Frustrating spins 5/2 on a square bipyramid

All 6 sites have spin s = 5/2. H = Σ J Sᵢ·Sⱼ over 12 bonds:
J = 3 on 1–2, 1–4, 2–3, 3–4
J = 1 on 1–5, 1–6, 3–5, 3–6
J = x on 2–5, 2–6, 4–5, 4–6
As x rises from 0, bound the first point x* at which the ground state's total spin changes.

Bounds are rounded outwards (lower ones down, upper ones up), and the intercepts and slopes of the states' lines are rounded up. Percentages come from the printed bounds.

Write H = A + xB. For x ≤ 0, Lieb–Mattis applies to the sublattices {1,3} and {2,4,5,6}, of spins 2×5/2 = 5 and 4×5/2 = 10, so S = 5. Let E be the lowest energy with S = 5, and F that of the other 15 sectors. Certified diagonalization (0.7 s) gives, at x = 0:
S | multiplets | energy ≥ | slope ⟨B⟩ ≤
1 | 315 | −93.731 | 4.710
2 | 475 | −97.945 | 9.499
3 | 575 | −102.355 | 14.346
4 | 609 | −106.880 | 19.232
5 | 581 | −111.482 | 24.144
6 | 505 | −101.070 | 23.231
7 | 405 | −88.644 | 22.357
8 | 300 | −74.057 | 21.643
The 8 sectors left out have energy ≥ −90.001.

Split B into solvable pieces, with S(…) summing spins:
  S(2,4)·S(5,6) ≥ −5×(5 + 1) = −30
So B ≥ −30. By Weyl, F ≥ −106.88 − 30x while E's state at x = 0 gives E ≤ −111.481 + 24.144x, so x* ≥ 4.601/54.144 ≥ 0.0849.

E and F are concave, so they lie above their chords and below their states' lines ⟨A⟩ + x⟨B⟩. The spin holds while one of E's lines is under F's chords, and has changed once one of F's lines is under E's chords. A coarse scan first finds the spin changed at x = 1, so start there.
x = 1: E ≥ −90.001 with line −89.999 + 0.001x, and F ≥ −93.001 (S = 3) with line −86.999 − 5.999x.
  −111.481 + 24.144x minus F's chord is −4.601 at 0 and 5.664 at 1, so x* ≥ 1×4.601/10.265 ≥ 0.44.
  −86.999 − 5.999x minus E's chord is 24.483 at 0 and −2.997 at 1, so x* ≤ 1×24.483/27.48 ≤ 0.90.
x = 0.7: E ≥ −95.1 with line −110.394 + 21.851x, and F ≥ −94.384 (S = 4) with line −100.857 + 9.248x.
  [0, 0.7] is safe: at worst, at 0.7, −95.098 < −94.384.
  −110.394 + 21.851x minus F's chord is −0.7143 at 0.7 and 4.458 at 1, so x* ≥ 0.7 + 0.3×0.7143/5.1723 ≥ 0.741.
  −100.857 + 9.248x minus E's chord is 0.7166 at 0.7 and −1.608 at 1, so x* ≤ 0.7 + 0.3×0.7166/2.3246 ≤ 0.793.
x = 0.82: E ≥ −92.571 with line −108.992 + 20.027x, and F ≥ −93.424 (S = 4) with line −98.714 + 6.453x.
  −110.394 + 21.851x minus F's chord is −0.7143 at 0.7 and 0.94782 at 0.82, so x* ≥ 0.7 + 0.12×0.7143/1.66212 ≥ 0.7515.
  −100.857 + 9.248x minus E's chord is 0.7166 at 0.7 and −0.70264 at 0.82, so x* ≤ 0.7 + 0.12×0.7166/1.41924 ≤ 0.7606.
x = 0.755: E ≥ −93.9142 with line −109.9244 + 21.2057x, and F ≥ −93.9027 (S = 4) with line −100.0854 + 8.1892x.
  [0.7, 0.755] is safe: at worst, at 0.755, −93.914 < −93.903.
  −109.9244 + 21.2057x minus F's chord is −0.0113965 at 0.755 and 0.888274 at 0.82, so x* ≥ 0.755 + 0.065×0.0113965/0.8996705 ≥ 0.7558.
  −100.0854 + 8.1892x minus E's chord is 0.011646 at 0.755 and −0.799256 at 0.82, so x* ≤ 0.755 + 0.065×0.011646/0.810902 ≤ 0.7560.

So 0.7558 ≤ x* ≤ 0.7560. The width is 0.026% of the lower end, and Weyl's bound reached 11% of that end. Classical spins start to cant near 0.750. Further diagonalization finds a ground state with S = 4 at x = 0.758; S = 3 or 4 (tied to rounding) at x = 1; S = 5 at x = 1.5, 2, 3, 5 and 10.